Onsager's lower bound for Lr³⁺

The lawrencium ion Lr³⁺ has 100 electrons and a fixed nucleus, with H = Σᵢ(−½∇ᵢ² − 103/rᵢ) + W (continuum, nonrelativistic, atomic units), where W sums 1/rᵢⱼ over 4950 pairs. Bound its lowest energy E by replacing W with a one-electron potential.

Bounds are rounded outwards (lower ones down, upper ones up). Gaps and percentages come from the printed numbers.

The Hartree–Fock determinant [Rn] 5f¹⁴ ¹S gives E ≤ −33556. Its repulsion, 12459, is a spherical Hartree energy of 12979 less X = 520 for exchange and self-interaction. Dropping W leaves hydrogenic shells with 2, 8, 18, 32 and 40 electrons, so E ≥ −103²(2/2 + 8/8 + 18/18 + 32/32 + 40/50) ≥ −50924.

Smear each electron into a unit cloud ∝ exp(−|x − xᵢ|²/s²). By Newton's theorem two clouds repel by at most 1/rᵢⱼ, and the 100 clouds minus any screening charge σ have positive Coulomb energy, a square that we drop. If σ is a sum of Gaussians with charges q and radii a,

W ≥ Σᵢu(rᵢ) − D,  u(r) = Σq erf(r/√(a² + s²))/r − 1/(√(2π)s),  D = ΣΣqq′/√(π(a² + a′²)).

The electrons are now independent, so E is at least the sum of the 100 lowest levels of −½∇² − 103/r + u, less D. One Gaussian, with q = 74.7, a = 0.2 and s = 0.053, makes u = 74.7 erf(r/√0.042809)/r − 1/(0.053√(2π)) and D = 74.7²/(0.2√(2π)) ≤ 11130.67. Sturm counts bound the levels from below, per electron: 1s² −4905.54, 2s² −938.39, 2p⁶ −935.00, 3s² −244.49, 3p⁶ −238.27, 3d¹⁰ −225.06, 4s² −74.66, 4p⁶ −69.36, 4d¹⁰ −57.95, 5s² −40.18, 4f¹⁴ −38.78, 5p⁶ −38.03, 5d¹⁰ −33.78, 5f¹⁴ −27.38, 6s² −27.14, 6p⁶ −26.08, so E ≥ −24395.38 − 11130.67 ≥ −35527.

Mean radii run from 0.015 to 1.6, so let each electron take, at each r, the allowed s that makes u largest. Each row refits the parameters (the first four rows start from the later ones), and its gap is measured from −33556.

Gaussians in σ | total charge | allowed widths | E ≥ | gap | gap/X | seconds
1 | 74.7 | 0.053 | −35527 | 1971 | 3.79 | 1
6 | 99.75 | 0.041 | −34707 | 1151 | 2.21 | 2
6 | 99.8 | 0.024, 0.089 | −34287 | 731 | 1.41 | 2
6 | 100 | 0.019, 0.051, 0.16 | −34175 | 619 | 1.19 | 2
1 | 73.7 | all | −35174 | 1618 | 3.11 | 0.8
2 | 90.3 | all | −34237 | 681 | 1.31 | 1
3 | 96.8 | all | −34087 | 531 | 1.02 | 3
4 | 98.5 | all | −34066 | 510 | 0.981 | 3
5 | 98.8 | all | −34064 | 508 | 0.977 | 4
6 | 99.9 | all | −34062 | 506 | 0.973 | 4

Of the first row's gap, more Gaussians alone remove 42%, free widths alone 18%, and both 74%.

With the single width 0.041, (q, a) = (0.85, 0.038), (4.5, 0.051), (13.2, 0.086), (33.8, 0.21), (31.6, 0.57), (15.8, 1.2) gives D ≤ 12291.64 and, per electron, the lower bounds 1s² −4811.75, 2s² −875.53, 2p⁶ −863.95, 3s² −231.78, 3p⁶ −221.69, 3d¹⁰ −198.86, 4s² −67.97, 4p⁶ −62.58, 4d¹⁰ −51.34, 4f¹⁴ −34.53, 5s² −22.60, 5p⁶ −20.30, 5d¹⁰ −15.92, 6s² −11.80, 6p⁶ −11.20, 5f¹⁴ −10.65, so E ≥ −22414.90 − 12291.64 ≥ −34707.

The last row's (q, a) = (1.6, 0.014), (5, 0.037), (13, 0.088), (31.9, 0.21), (34.6, 0.56), (13.8, 1.2) gives D ≤ 12896.24 (the unrounded sum of self-energies near 72.9, 270, 766, 1933, 853, 63.3 and cross terms near 228, 263, 274, 112, 20.8, 768, 844, 348, 64.9, 2055, 895, 168, 2082, 408, 407). At a few radii, with one term for each Gaussian and the smeared electron's self-energy last, adding the terms as rounded:

r | best s | u(r) | screened charge 103 − ru
0.01 | 0.010 | 94 + 144 + 165 + 171 + 70 + 13 − 40 = 617 | 96.8
0.03 | 0.016 | 51 + 118 + 158 + 170 + 70 + 13 − 25 = 555 | 86.4
0.1 | 0.034 | 16.0 + 49.8 + 112.6 + 157.5 + 68.9 + 12.9 − 11.7 = 406.0 | 62.4
0.3 | 0.082 | 5.3 + 16.7 + 43.3 + 100.0 + 63.0 + 12.7 − 4.9 = 236.1 | 32.2
1 | 0.29 | 1.60 + 5.00 + 13.00 + 31.90 + 33.74 + 10.32 − 1.38 = 94.18 | 8.8
3 | 1.2 | 0.53 + 1.67 + 4.33 + 10.63 + 11.52 + 4.54 − 0.33 = 32.89 | 4.3

Its lowest levels, beside those of the bare nucleus:

subshell | electrons | −103²/2n² | level ≥ | running sum
1s | 2 | −5305 | −4702.68 | −9405.36
2s | 2 | −1326 | −841.45 | −11088.26
2p | 6 | −1326 | −819.37 | −16004.48
3s | 2 | −589 | −222.69 | −16449.86
3p | 6 | −589 | −211.17 | −17716.88
3d | 10 | −589 | −189.15 | −19608.38
4s | 2 | −332 | −61.14 | −19730.66
4p | 6 | −332 | −55.49 | −20063.60
4d | 10 | −332 | −44.73 | −20510.90
4f | 14 | −332 | −29.52 | −20924.18
5s | 2 | −212 | −14.74 | −20953.66
5p | 6 | −212 | −12.35 | −21027.76
5d | 10 | −212 | −8.00 | −21107.76
6s | 2 | −147 | −3.14 | −21114.04
5f | 14 | −212 | −2.64 | −21151.00
6p | 6 | −147 | −2.42 | −21165.52

So E ≥ −21165.52 − 12896.24 ≥ −34062, and the gap of 506 is 1.5% of the upper bound's size and 4.1% of the repulsion. Deleting each Gaussian in turn, without refitting, costs 77, 370, 1239, 3133, 1178 and 74.

Evaluating each step in the determinant splits the gap (uncertified):

source | first row | last row
smearing | 750 | 219
square: clouds about their mean | 435 | 282
square: that mean minus σ | 664 | 2
the rest: orbital relaxation, mesh and rounding | 122 | 3

The hole energy, u minus the potential of σ, stands in for exchange. Per electron:

orbital | ⟨r⟩ | s there | exchange | hole energy | ratio
1s | 0.015 | 0.012 | −36.4 | −55.4 | 1.5
2s | 0.061 | 0.025 | −15.4 | −26.6 | 1.7
2p | 0.051 | 0.022 | −15.3 | −29.5 | 1.9
3s | 0.15 | 0.046 | −8.09 | −14.6 | 1.8
3p | 0.14 | 0.044 | −7.96 | −15.4 | 1.9
3d | 0.12 | 0.039 | −7.84 | −16.3 | 2.1
4s | 0.31 | 0.085 | −4.43 | −8.06 | 1.8
4p | 0.31 | 0.085 | −4.27 | −8.21 | 1.9
4d | 0.31 | 0.085 | −4.02 | −8.31 | 2.1
4f | 0.29 | 0.079 | −3.65 | −8.37 | 2.3
5s | 0.63 | 0.17 | −2.21 | −4.15 | 1.9
5p | 0.65 | 0.18 | −2.06 | −4.05 | 2.0
5d | 0.71 | 0.19 | −1.76 | −3.74 | 2.1
5f | 0.91 | 0.25 | −1.19 | −2.92 | 2.5
6s | 1.5 | 0.48 | −0.722 | −1.57 | 2.2
6p | 1.6 | 0.52 | −0.572 | −1.38 | 2.4

Summed over the determinant's electrons, hole energies overshoot exchange by 38, 108, 142, 140, 60 and 6.5 in shells n = 1, 2, 3, 4, 5 and 6. The gap is 241 times the 6p orbital's binding energy, 2.10, far too coarse for ionization energies.